Charge transfer with three strictly correlated electrons on 9 sites of a square lattice

A finite lattice model has three electrons, at most one per site. The sites are A (1,0), B (2,0), C (1,1), D (2,1), E (3,1), F (0,2), G (1,2), H (2,2), J (3,2):

    A B
    C D E
  F G H J

The softened Coulomb pair energy 240/(r + 1) is rounded to w = 120, 99, 80, 74, 63, 60, 58 at squared distances r² = 1, 2, 4, 5, 8, 9, 10. For 0 ≤ x ≤ 0.6 the mean occupations are ρ = A 0.25, B 0.6 − x, C 0.65 − x, D 0.25, E 0.35, F 0.05 + x, G 0.65 − x, H 0.2 + x, J x. A plan is a mixture of configurations (lists of occupied sites) with these means, and V(x) is the least mean repulsion of any plan.

The pair energies are
    B   C   D   E  F   G   H   J
A 120 120  99  74 74  80  74  63
B      99 120  99 63  74  80  74
C         120  80 99 120  99  74
D             120 74  99 120  99
E                 58  74  99 120
F                    120  80  60
G                        120  80
H                            120

Lower bounds. For a potential u on the sites, let c be the least of repulsion minus summed u over the 84 configurations. Averaging over a plan gives V(x) ≥ c + Σ u_i ρ_i(x), a line of slope u_F + u_H + u_J − u_B − u_C − u_G. Each u below is optimal at the stated x, and a configuration that attains c is in brackets.
1. At x = 0, u = (35, 50, 81, 81, 31, 9, 46, 31, 0) has c = 278 − 162 = 116 (ADG) and Σuρ = 159.05 − 137x, so V ≥ 275.05 − 137x.
2. At x = 0.6, u = (0, 4, 36, 55, 18, 3, 48, 82, 41) has c = 223 − 89 = 134 (AGJ) and Σuρ = 93.6 + 38x, so V ≥ 227.6 + 38x.
3. Lines 1 and 2 cross at x ≈ 0.27, where u = (9, 14, 55, 64, 14, 0, 45, 49, 9) has c = 278 − 118 = 160 (ADG) and Σuρ = 106.35 − 56x, so V ≥ 266.35 − 56x.
4. Lines 1 and 3 cross at x ≈ 0.11, where u = (9, 24, 55, 66, 16, 0, 37, 33, 1) has c = 278 − 112 = 166 (ADG) and Σuρ = 105.15 − 82x, so V ≥ 271.15 − 82x.
5. Lines 2 and 3 cross at x ≈ 0.41, where u = (10, 14, 41, 65, 28, 0, 45, 79, 38) has c = 247 − 117 = 130 (AEH) and Σuρ = 108.65 + 17x, so V ≥ 238.65 + 17x.
6. Lines 1 and 4 cross at x ≈ 0.07, where u = (19, 34, 65, 65, 15, 9, 46, 31, 0) has c = 278 − 130 = 148 (ADG) and Σuρ = 125.45 − 105x, so V ≥ 273.45 − 105x.
7. Lines 3 and 4 cross at x ≈ 0.18, where u = (9, 24, 55, 74, 24, 0, 45, 49, 9) has c = 278 − 128 = 150 (ADG) and Σuρ = 118.35 − 66x, so V ≥ 268.35 − 66x.
8. Lines 3 and 5 cross at x ≈ 0.38, where u = (10, 14, 41, 65, 28, 0, 45, 64, 23) has c = 228 − 83 = 145 (AEG) and Σuρ = 105.65 − 13x, so V ≥ 250.65 − 13x.
9. Lines 2 and 5 cross at x ≈ 0.53, where u = (5, 9, 41, 60, 23, 0, 45, 79, 38) has c = 223 − 88 = 135 (AGJ) and Σuρ = 101.4 + 22x, so V ≥ 236.4 + 22x.
10. Lines 3 and 8 cross at x ≈ 0.37, where u = (19, 23, 54, 74, 24, 0, 45, 60, 19) has c = 278 − 138 = 140 (ADG) and Σuρ = 121.8 − 43x, so V ≥ 261.8 − 43x.
11. Lines 8 and 10 cross at x ≈ 0.37, where u = (19, 23, 50, 74, 28, 0, 45, 64, 23) has c = 293 − 157 = 136 (ADH) and Σuρ = 121.4 − 31x, so V ≥ 257.4 − 31x.

Upper bounds. At both ends, and wherever the highest line changes, a plan attains it:
x = 0: 0.2 BCG + 0.2 BCH + 0.15 ADG + 0.1 AEG + 0.1 BCE + 0.1 BDG + 0.1 CEG + 0.05 CEF costs 0.2·293 + 0.2·278 + 0.15·278 + 0.1·228 + 0.1·278 + 0.1·293 + 0.1·274 + 0.05·237 = 275.05.
Lines 1 and 6, x = 1.6/32 = 0.05: 0.25 BCH + 0.15 AEG + 0.15 BDG + 0.1 ADG + 0.1 BCG + 0.1 CEF + 0.1 CEG + 0.05 BCJ costs 0.25·278 + 0.15·228 + 0.15·293 + 0.1·278 + 0.1·293 + 0.1·237 + 0.1·274 + 0.05·247 = 268.2.
Lines 6 and 4, x = 2.3/23 = 0.1: 0.3 BCH + 0.15 ADG + 0.15 CEF + 0.1 AEG + 0.1 BDG + 0.1 BGJ + 0.1 CEG costs 0.3·278 + 0.15·278 + 0.15·237 + 0.1·228 + 0.1·293 + 0.1·228 + 0.1·274 = 262.95.
Lines 4 and 7, x = 2.8/16 = 0.175: 0.3 BCH + 0.175 AEG + 0.175 CEG + 0.15 DFJ + 0.075 ADG + 0.075 BFH + 0.025 BDG + 0.025 BGJ costs 0.3·278 + 0.175·228 + 0.175·274 + 0.15·233 + 0.075·278 + 0.075·223 + 0.025·293 + 0.025·228 = 256.8.
Lines 7 and 3, x = 2/10 = 0.2: 0.25 BCH + 0.15 AEG + 0.15 CEG + 0.15 DFJ + 0.1 ADG + 0.1 BFH + 0.05 BGJ + 0.05 CEH costs 0.25·278 + 0.15·228 + 0.15·274 + 0.15·233 + 0.1·278 + 0.1·223 + 0.05·228 + 0.05·278 = 255.15.
Lines 3 and 10, x = 4.55/13 = 0.35: 0.3 CEH + 0.25 BFH + 0.15 AGJ + 0.15 DFJ + 0.05 ADG + 0.05 AEG + 0.05 DGJ costs 0.3·278 + 0.25·223 + 0.15·223 + 0.15·233 + 0.05·278 + 0.05·228 + 0.05·278 = 246.75.
Lines 10 and 11, x = 4.4/12 = 11/30: 17/60 CEH + 7/30 BFH + 1/6 AGJ + 0.15 DFJ + 1/15 AEG + 0.05 DGJ + 1/30 DFH + 1/60 ADH costs (17/60)·278 + (7/30)·223 + (1/6)·223 + 0.15·233 + (1/15)·228 + 0.05·278 + (1/30)·274 + (1/60)·293 = 7381/30.
Lines 11 and 8, x = 6.75/18 = 0.375: 0.275 CEH + 0.225 BFH + 0.175 AGJ + 0.15 DFJ + 0.05 AEG + 0.05 DFH + 0.05 DGJ + 0.025 AEH costs 0.275·278 + 0.225·223 + 0.175·223 + 0.15·233 + 0.05·228 + 0.05·274 + 0.05·278 + 0.025·247 = 245.775.
Lines 8 and 5, x = 12/30 = 0.4: 0.25 CEH + 0.2 AGJ + 0.2 BFH + 0.15 DFJ + 0.05 AEH + 0.05 DFH + 0.05 DGJ + 0.05 EFH costs 0.25·278 + 0.2·223 + 0.2·223 + 0.15·233 + 0.05·247 + 0.05·274 + 0.05·278 + 0.05·237 = 245.45.
Lines 5 and 9, x = 2.25/5 = 0.45: 0.2 CEH + 0.15 AGJ + 0.15 BFH + 0.15 DFJ + 0.15 EFH + 0.1 AHJ + 0.05 DFH + 0.05 DGJ costs 0.2·278 + 0.15·223 + 0.15·223 + 0.15·233 + 0.15·237 + 0.1·257 + 0.05·274 + 0.05·278 = 246.3.
Lines 9 and 2, x = 8.8/16 = 0.55: 0.35 EFH + 0.2 AHJ + 0.15 DFJ + 0.1 CHJ + 0.05 AGJ + 0.05 BFH + 0.05 DFH + 0.05 DGJ costs 0.35·237 + 0.2·257 + 0.15·233 + 0.1·293 + 0.05·223 + 0.05·223 + 0.05·274 + 0.05·278 = 248.5.
x = 0.6: 0.35 EFH + 0.25 AHJ + 0.15 DFJ + 0.1 FHJ + 0.05 CHJ + 0.05 DFH + 0.05 DGJ costs 0.35·237 + 0.25·257 + 0.15·233 + 0.1·260 + 0.05·293 + 0.05·274 + 0.05·278 = 250.4.
Mixing neighbouring plans attains it in between, so V is exact throughout. Its greatest sag below its end-to-end chord is 13.95, and relative to that the largest gap was 95% with 2 lines, 17% with 3 or 4, 4.8% with 5, 4.4% with 6 or 7, 2.7% with 8, 1.4% with 9 and 0.43% with 10.

At a kink two potentials are optimal, so their difference stops a combination of counts n from fluctuating:
x | slope | in every optimal plan
0.05 | −137 → −105 | n(FGHJ) = 1
0.1 | −105 → −82 | 12n(H) + 11n(DEJ) + n(FG) = 12, and also n(FGH) = 1
0.175 | −82 → −66 | 2n(H) + n(DEGJ) = 2
0.2 | −66 → −56 | n(BDE) = 1
0.35 | −56 → −43 | n(H) − n(B) − 10n(FG) − 11n(C) = −10, and also n(CFG) = 1
11/30 | −43 → −31 | n(EHJ) − n(C) = 1
0.375 | −31 → −13 | n(ABCD) = 1
0.4 | −13 → 17 | n(HJ) = 1
0.45 | 17 → 22 | n(ABDE) = 1
0.55 | 22 → 38 | n(FGHJ) = 2
For any bias b between −137 and −105, V(x) − bx is least at x = 0.05.